Replacing an exponential by a rational function for an exponential well on the half-line

(a) A particle on the half-line x > 0, with ψ(0) = 0, has H = −d²/dx² + V with V = −1/x − 20e^(−x) (ħ²/2m = 1). E₀ is its lowest energy. Enclose E₀ using only rational arithmetic for the lower bound.
(b) As in (a), with V = −1/x − 40e^(−x).
(c) As in (a), with V = −1/x − 80e^(−x).

Bounds are rounded outwards (lower ones down, upper ones up). Gaps and percentages come from the rounded numbers as printed.

(a) Writing ψ = xf(x) makes f a radial function in 3 dimensions, with ∇²f = f″ + 2f′/x and weight x².

For real W(x), integrating ‖f′ + Wf‖² by parts gives H = A†A + U, with A = d/dx + W and U = V + div W − W², where div W = W′ + 2W/x (it is enough to treat f that vanish near x = 0). As A†A ≥ 0, E₀ ≥ inf U, and a number lies under U if the difference can be written with no negative term. Cutting the series of e^x makes the well deeper, so V may be replaced by a rational function under it.

With V ≥ −1/x − 20/(1 + x) and W = (3x + 1)/(x + 1),
  div W − W² = −(9x³ − 9x − 2)/(x(x + 1)²)
  x(x + 1)²(U + 85/8) = 13x³/8 + x²/4 − 19x/8 + 1 = (x − 3/5)²(13x/8 + 3/5) + (8/5)(x − 7/10)² ≥ 0
so E₀ ≥ −85/8 > −10.63.

With V ≥ −1/x − 20/(1 + x + x²/2) and W = (9x + 1)/(x² + 2x + 2),
  div W − W² = −(72x³ − 18x² − 55x − 4)/(x(x² + 2x + 2)²)
  (x² + 2x + 2)²(U + 37/4) = 37x⁴/4 + 36x³ − 42x² + 4x + 4 = (x − 3/5)²(37x²/4 + 471x/10 + 100/9) + 71x²/900 + 283x/750 ≥ 0
so E₀ ≥ −37/4 = −9.25.

Upper bound. With the true V, f = e^(−ax) has ⟨H⟩ = a² − a − 20(2a/(2a + 1))³, least near a = 2.02. For a = 2, E₀ ≤ 4 − 2 − 20(4/5)³ = −206/25 = −8.24.

So −9.25 ≤ E₀ ≤ −8.24, a gap of 25% of the kinetic energy (4.10). Numerically (uncertified) E₀ ≈ −8.477. On the same scale the lower bounds −10.63 and −9.25 miss it by 53% and 19%, and the upper by 5.8%.

(b) With V ≥ −1/x − 40/(1 + x) and W = (9x + 2)/(2(x + 1)),
  div W − W² = −(81x³ − 54x − 8)/(4x(x + 1)²)
  x(x + 1)²(U + 47/2) = 13x³/4 + 6x² − 5x + 1 = (x − 1/3)²(13x/4 + 49/6) + x/12 + 5/54 ≥ 0
so E₀ ≥ −47/2 = −23.5.

With V ≥ −1/x − 40/(1 + x + x²/2) and W = (29x + 2)/(2(x² + 2x + 2)),
  div W − W² = −(783x³ − 116x² − 352x − 16)/(4x(x² + 2x + 2)²)
  (x² + 2x + 2)²(U + 167/8) = 167x⁴/8 + 165x³/2 − 451x²/4 + 28x + 7/2 = x(x − 3/5)²(167x/8 + 2151/20) + (1759/200)(x − 5/8)² + 1103x/4000 + 33/512 ≥ 0
so E₀ ≥ −167/8 > −20.88.

Upper bound. With the true V, f = e^(−ax) has ⟨H⟩ = a² − a − 40(2a/(2a + 1))³, least near a = 2.65. For a = 5/2, E₀ ≤ 25/4 − 5/2 − 40(5/6)³ = −2095/108 < −19.39.

So −20.88 ≤ E₀ ≤ −19.39, a gap of 21% of the kinetic energy (6.97). Numerically (uncertified) E₀ ≈ −19.981. On the same scale the lower bounds −23.50 and −20.88 miss it by 50% and 13%, and the upper by 8.5%.

(c) With V ≥ −1/x − 80/(1 + x) and W = (14x + 3)/(2(x + 1)),
  div W − W² = −(196x³ + 28x² − 81x − 12)/(4x(x + 1)²)
  x(x + 1)²(U + 51) = 2x³ + 14x² − 43x/4 + 2 = (x − 1/3)²(2x + 34/3) + 4(x − 41/96)² + 77/6912 ≥ 0
so E₀ ≥ −51.

With V ≥ −1/x − 80/(1 + x + x²/2) and W = 2(53x + 3)/(5(x² + 2x + 2)),
  div W − W² = −2(5353x³ − 424x² − 1602x − 60)/(25x(x² + 2x + 2)²)
  x(x² + 2x + 2)²(U + 469/10) = 469x⁵/10 + 933x⁴/5 − 5426x³/25 + 2028x²/25 − 306x/25 + 4/5 = (x − 2/5)²[(10609/80)(x − 20/103)² + 469x³/10 + 6851x²/80] + 587x⁴/100 + 389x³/250 ≥ 0
so E₀ ≥ −469/10 = −46.9.

Upper bound. With the true V, f = e^(−ax) has ⟨H⟩ = a² − a − 80(2a/(2a + 1))³, least near a = 3.44. For a = 7/2, E₀ ≤ 49/4 − 7/2 − 80(7/8)³ = −1435/32 < −44.84.

So −46.90 ≤ E₀ ≤ −44.84, a gap of 18% of the kinetic energy (11.7). Numerically (uncertified) E₀ ≈ −45.960. On the same scale the lower bounds −51.00 and −46.90 miss it by 43% and 8.0%, and the upper by 9.6%.